Lehmann's bounds on two ¹Σg⁺ and three ¹Σu⁺ levels of Li₂⁴⁺ at R = 3 bohr

Two electrons move in the continuum around fixed nuclei: Li(1) and Li(2) are a distance R apart, where R = 3. In atomic units Ĥ = h₁ + h₂ + 1/r₁₂, with h = −∇²/2 − 3/r_Li(1) − 3/r_Li(2). Energies omit the nuclear repulsion, 9/3 = 3. The point group is D∞h, of whose rotations about the z axis only multiples of 45° are used to sort the states. In each of the sectors ¹Σg⁺ (totally symmetric) and ¹Σu⁺ (transforming like z), the levels are E₀ ≤ E₁ ≤ …, with each multiplet counted once. Enclose the lowest few together.

Energy bounds are rounded outwards (lower ones and ρ down, upper ones up), and certified gaps are rounded up. Heights above E₀ and their percentages come from the printed bounds.

The states of h below −1.17 are counted by the eigenvalues above 1 of its Birman–Schwinger kernel. Expanding that in 1300 Sturmians, with a bound on the rest, shows that eigenvalue number 18 is at most 0.956, so there are only 17: 4×σg + 3×σu + 3×πu + πg + δg. Gaussian orbitals |i⟩ approximate those, and 3×σg + πg + 2×σu + 2×πu more allow for correlation. Bounds on their residuals prove h ≥ Σ eᵢ|i⟩⟨i| − 1.17(1 − P), where P projects on all 28. These are the main ones used below, with their radius about the centre of charge and their e:

orbital | √⟨r²⟩ | e
1σg | 1.59 | −5.512
1σu | 1.59 | −5.497
2σg | 1.39 | −2.576
3σg | 2.7 | −1.912
2σu | 2.9 | −1.856
3σu | 2.1 | −1.599

Without repulsion a configuration has its bare energy, the sum of its e. A state with an electron outside P is only known to lie above −5.512 − 1.17 = −6.682, a ceiling on every bound from these orbitals. Bazley's projection restores part of the repulsion: by Cauchy–Schwarz, 1/r₁₂ is at least the operator that is (Q r₁₂ Q)⁻¹ on a set Q of configurations and 0 elsewhere, so that replacement lowers every level.

Alone in Q, a configuration is lifted by 1/⟨r₁₂⟩, which is less than its true ⟨1/r₁₂⟩, while the others stay at their bare energies. The lowest few are:

sector | configuration | bare | ⟨r₁₂⟩ | bare + 1/⟨r₁₂⟩ | ⟨1/r₁₂⟩
¹Σg⁺ | (1σg)² | −5.512 − 5.512 = −11.024 | 1.881 | −10.49 | 1.10
¹Σg⁺ | (1σu)² | −5.497 − 5.497 = −10.994 | 1.886 | −10.46 | 1.11
¹Σg⁺ | 1σg 2σg | −5.512 − 2.576 = −8.088 | 1.939 | −7.57 | 0.687
¹Σg⁺ | 1σg 3σg | −5.512 − 1.912 = −7.424 | 2.869 | −7.08 | 0.515
¹Σg⁺ | 1σu 2σu | −5.497 − 1.856 = −7.353 | 2.932 | −7.01 | 0.526
¹Σu⁺ | 1σg 1σu | −5.512 − 5.497 = −11.009 | 0.7309 | −9.64 | 1.87
¹Σu⁺ | 1σu 2σg | −5.497 − 2.576 = −8.073 | 1.935 | −7.56 | 0.678
¹Σu⁺ | 1σu 3σg | −5.497 − 1.912 = −7.409 | 2.874 | −7.06 | 0.513
¹Σu⁺ | 1σg 2σu | −5.512 − 1.856 = −7.368 | 2.933 | −7.03 | 0.523
¹Σu⁺ | 1σg 3σu | −5.512 − 1.599 = −7.111 | 2.318 | −6.68 | 0.645

That projection supplies a ρ ≤ Eₙ. Take the lowest n Ritz functions ψ of K correlated Gaussians, with upper bounds λ and residuals r = (Ĥ − λ)ψ. If their matrix of (Ĥ − x)(Ĥ − ρ) has k negative eigenvalues, then at least k levels lie between x and ρ, so Eₙ₋ₖ > x. That is Lehmann's bound. Even with half its kinetic energy, h is certified to stay above −11.8. So with T the electrons' kinetic energy and any s > 0, Ĥ + c ≥ (T + s)/2 for c = 23.6 + s/2. Dividing the product by Ĥ + c gives a weighted bound, in which (ρ + c)μ takes the place of ‖r‖² when x is near λ, for a certified μ ≥ 2⟨r|(T + s)⁻¹|r⟩. For comparison, "one by one" estimates the gap from applying that to single functions from the top down, each taking as its ρ the better of the result for the level above and Bazley's bound on it.

¹Σg⁺ has 7·8/2 (σg⊗σg) + 5·6/2 (σu⊗σu) + 5·6/2 (πu⊗πu) + 2·3/2 (πg⊗πg) + 1·2/2 (δg⊗δg) = 62 configurations. With Q made from the lowest orbitals:

orbitals | size of Q | E₀ ≥ | E₁ ≥ | E₂ ≥
1 | 1 | −10.994 | −10.493 | −8.088
2 | 2 | −10.680 | −9.641 | −8.088
3 | 4 | −10.678 | −9.626 | −7.553
5 | 5 | −10.678 | −9.625 | −7.551
8 | 9 | −10.677 | −9.615 | −7.549
12 | 15 | −10.676 | −9.591 | −7.528
17 | 24 | −10.676 | −9.585 | −7.521
22 | 40 | −10.673 | −9.532 | −7.507
28 | 62 | −10.673 | −9.445 | −7.492

Take n = 2, ρ = −7.492, s = 5 and c = 26.1. In brackets is each Ritz value's gap to its weighted lower bound, with both rounded outwards:

K | λ₀ | λ₁ | seconds
8 | −10.655 (0.213) | −9.211 (1.504) | 0.4
16 | −10.6671 (0.0393) | −9.284 (0.167) | 0.7
32 | −10.6695 (0.0033) | −9.290 (0.017) | 1.8
64 | −10.66974 (0.00034) | −9.29162 (0.00092) | 5.2
128 | −10.669761 (0.000020) | −9.291658 (0.000060) | 14
256 | −10.6697620 (0.0000053) | −9.291660 (0.000013) | 45

At K = 256, the certified gaps compare with the estimates from the matrix's diagonal alone:

level | ‖r‖²/(ρ − λ) | unweighted gap | μ(ρ + c)/(ρ − λ) | weighted gap | one by one
E₀ | 0.375/3.1777620 ≈ 0.12 | 0.12 | 8.92×10⁻⁷·18.608/3.1777620 ≈ 5.2×10⁻⁶ | 0.0000053 | 1.1×10⁻⁵
E₁ | 0.334/1.799660 ≈ 0.19 | 0.19 | 1.14×10⁻⁶·18.608/1.799660 ≈ 1.2×10⁻⁵ | 0.000013 | 1.2×10⁻⁵

level | leading configurations (uncertified) | best enclosure | height above E₀
E₀ | (1σg)² 51%, (1σu)² 48% | [−10.6697673, −10.6697620] | —
E₁ | (1σu)² 49%, (1σg)² 47% | [−9.291673, −9.291660] | [1.3780890, 1.3781073] (±0.00066%)

¹Σu⁺ has 7·5 (σg⊗σu) + 5·2 (πu⊗πg) = 45 configurations. With Q made from the lowest orbitals:

orbitals | size of Q | E₀ ≥ | E₁ ≥ | E₂ ≥ | E₃ ≥
2 | 1 | −9.641 | −8.073 | −7.409 | −7.368
3 | 2 | −9.627 | −7.545 | −7.409 | −7.368
8 | 4 | −9.617 | −7.544 | −7.368 | −7.111
12 | 10 | −9.592 | −7.521 | −7.139 | −6.833
17 | 15 | −9.586 | −7.515 | −7.138 | −6.811
22 | 31 | −9.538 | −7.500 | −7.132 | −6.778
28 | 45 | −9.445 | −7.486 | −7.132 | −6.762

Take n = 3, ρ = −6.762, s = 5 and c = 26.1. In brackets is each Ritz value's gap to its weighted lower bound, with both rounded outwards:

K | λ₀ | λ₁ | λ₂ | seconds
12 | −9.222 (2.035) | −7.403 (2.960) | −7.086 (2.717) | 0.5
24 | −9.282 (0.171) | −7.453 (0.726) | −7.120 (0.959) | 1.2
48 | −9.291 (0.015) | −7.464 (0.076) | −7.1285 (0.1009) | 3.4
96 | −9.2919 (0.0013) | −7.4660 (0.0068) | −7.1294 (0.0081) | 9.4
192 | −9.29201 (0.00017) | −7.46617 (0.00068) | −7.1294 (0.0011) | 27
384 | −9.292018 (0.000024) | −7.46618 (0.00011) | −7.12947 (0.00020) | 110

At K = 384, the certified gaps compare with the estimates from the matrix's diagonal alone:

level | ‖r‖²/(ρ − λ) | unweighted gap | μ(ρ + c)/(ρ − λ) | weighted gap | one by one
E₀ | 0.388/2.530018 ≈ 0.15 | 0.16 | 3.01×10⁻⁶·19.338/2.530018 ≈ 2.3×10⁻⁵ | 0.000024 | 3.1×10⁻⁵
E₁ | 0.349/0.70418 ≈ 0.50 | 0.91 | 3.80×10⁻⁶·19.338/0.70418 ≈ 0.00010 | 0.00011 | 0.00021
E₂ | 0.447/0.36747 ≈ 1.2 | 0.82 | 3.52×10⁻⁶·19.338/0.36747 ≈ 0.00019 | 0.00020 | 0.00019

level | leading configurations (uncertified) | best enclosure | height above E₀
E₀ | 1σg 1σu 96% | [−9.292042, −9.292018] | —
E₁ | 1σu 2σg 92%, 1σg 3σu 5% | [−7.46629, −7.46618] | [1.825728, 1.825862] (±0.0037%)
E₂ | 1σu 3σg 54%, 1σg 2σu 45% | [−7.12967, −7.12947] | [2.162348, 2.162572] (±0.0052%)